Rydberg blockade on a king's graph with vacancies (8 atoms), at detuning Δ = 1.5

8 atoms sit on a square grid of spacing 1 (dots are empty):
  1  2  3  4
  .  5  6  .
  .  7  8  .
A radius of 1.6 blockades 15 pairs: 1–2, 1–5, 2–3, 2–5, 2–6, 3–4, 3–5, 3–6, 4–6, 5–6, 5–7, 5–8, 6–7, 6–8, 7–8. No such pair may be doubly excited. In units of half the Rabi frequency, H = −Σ σˣᵢ − Δk on the allowed configurations, where k counts excited atoms and Δ = 1.5. Bound the lowest energy E₀.

Bounds, including those on Hψ/ψ, ⟨k⟩ and the cliques' levels, are rounded outwards (lower ones down, upper ones up). Widths come from the printed bounds.

Keeping the blockade only inside the cliques {1,2}, {3,4}, {5,6,7,8} enlarges the space, which can only lower the energy. Each clique is then a superatom whose drive grows as √size, with lowest level −(1.5 + √(2.25 + 4×4))/2 > −2.887 and −(1.5 + √(2.25 + 4×2))/2 > −2.351, so E₀ ≥ −2.887 − 2×2.351 = −7.589.

Off-diagonal elements are ≤ 0, so E₀ ≥ min Hψ/ψ for any ψ > 0 (Barta). The N(k) configurations with k excitations leave at most F(k) atoms free to be excited. Take ψ = 0.95ᵏ. Then Hψ/ψ (last column) is lowest for an excited set that leaves the most free:
k | N | such a set | its free atoms | F | −k/0.95 − 1.5k − 0.95F ≥
0 | 1 | {} | {1…8} | 8 | −7.6
1 | 8 | {1} | {3,4,6,7,8} | 5 | −7.31
2 | 13 | {1,3} | {7,8} | 2 | −7.01
3 | 6 | {1,3,7} | {} | 0 | −7.66
So this ψ gives E₀ ≥ −7.66. From above, ψ = 1.3ᵏ weights the rows by N×1.69ᵏ ≈ 1, 13.5, 37.1, 29.0. The unrounded weights give ⟨k⟩ ≥ 2.166, so E₀ ≤ −(1.5 + 2/1.3)⟨k⟩ ≤ −6.58.

Now let ψ be any function of k. Barta gives E₀ ≥ −7.29 if every ratio r(k) = ψ(k+1)/ψ(k) has F(k)r(k) ≤ 7.29 − 1.5k − k/r(k−1). Rounding each down:
  r(0) = 7.29/8 → 0.911
  r(1) = (7.29 − 1.5 − 1/0.911)/5 → 0.938
  r(2) = (7.29 − 3 − 2/0.938)/2 → 1.078
and finally 7.29 − 4.5 − 3/1.078 ≈ 0.0071 ≥ 0. This is a tridiagonal eigenproblem with squared off-diagonals (k+1)F(k) = 8, 10, 6. Rayleigh's upper bound replaces F(k) by its mean (k+1)N(k+1)/N(k), giving 8, 2²×13/8 ≈ 6.50, 3²×6/13 ≈ 4.15.

Or each excited atom brings its own factor:
atoms | neighbours | factor | true occupation ≈
1, 4 | 1: {2,5} | 1.13 | 0.54
7, 8 | 7: {5,6,8} | 1.09 | 0.35
2, 3 | 2: {1,3,5,6} | 1.09 | 0.19
5, 6 | 5: {1,2,3,6,7,8} | 0.3 | 0.01
Of the 28 configurations, none is worse than the first of these three:
  none excited, all free: −2×1.13 − 4×1.09 − 2×0.3 ≥ −7.220
  {1,3,7} excited, none free: −4.5 − 1/1.13 − 2/1.09 ≥ −7.220
  {4,5} excited, none free: −3 − 1/1.13 − 1/0.3 ≥ −7.219
So E₀ ≥ −7.220, against −7.66 with one factor.

Barta's and Rayleigh's bounds, each optimized separately, with parameters counted after symmetry and widths relative to the 2.414067 that driving provably gains below −4.5:
  ψ(k), from the two tridiagonal eigenvalues (3 parameters): [−7.2864, −6.6204], 28%
  a factor per excited atom (4 parameters): [−7.2198, −6.8947], 13%
  × a function of k (6 parameters): [−7.0743, −6.8969], 7.3%
  × a factor per free atom (8 parameters): [−6.9534, −6.9132], 1.7%
  × pair factors at distance 2 in the blockade graph (11 parameters): [−6.914069, −6.914067], <0.001%
  eigenvector (all 28 configurations): [−6.914068, −6.914067]

Eigenvectors also give E₀ ≥ −6.3842 at Δ = 1.25 and −7.471 at 1.75. By concavity in Δ, the ground state's ⟨k⟩ lies between 4(6.914067 − 6.3842) = 2.119468 and 4(7.471 − 6.914067) = 2.227732. So a measurement finds one of the 6 maximum independent sets with probability ≥ ⟨k⟩ − 2 ≥ 0.119468 (numerically 0.39).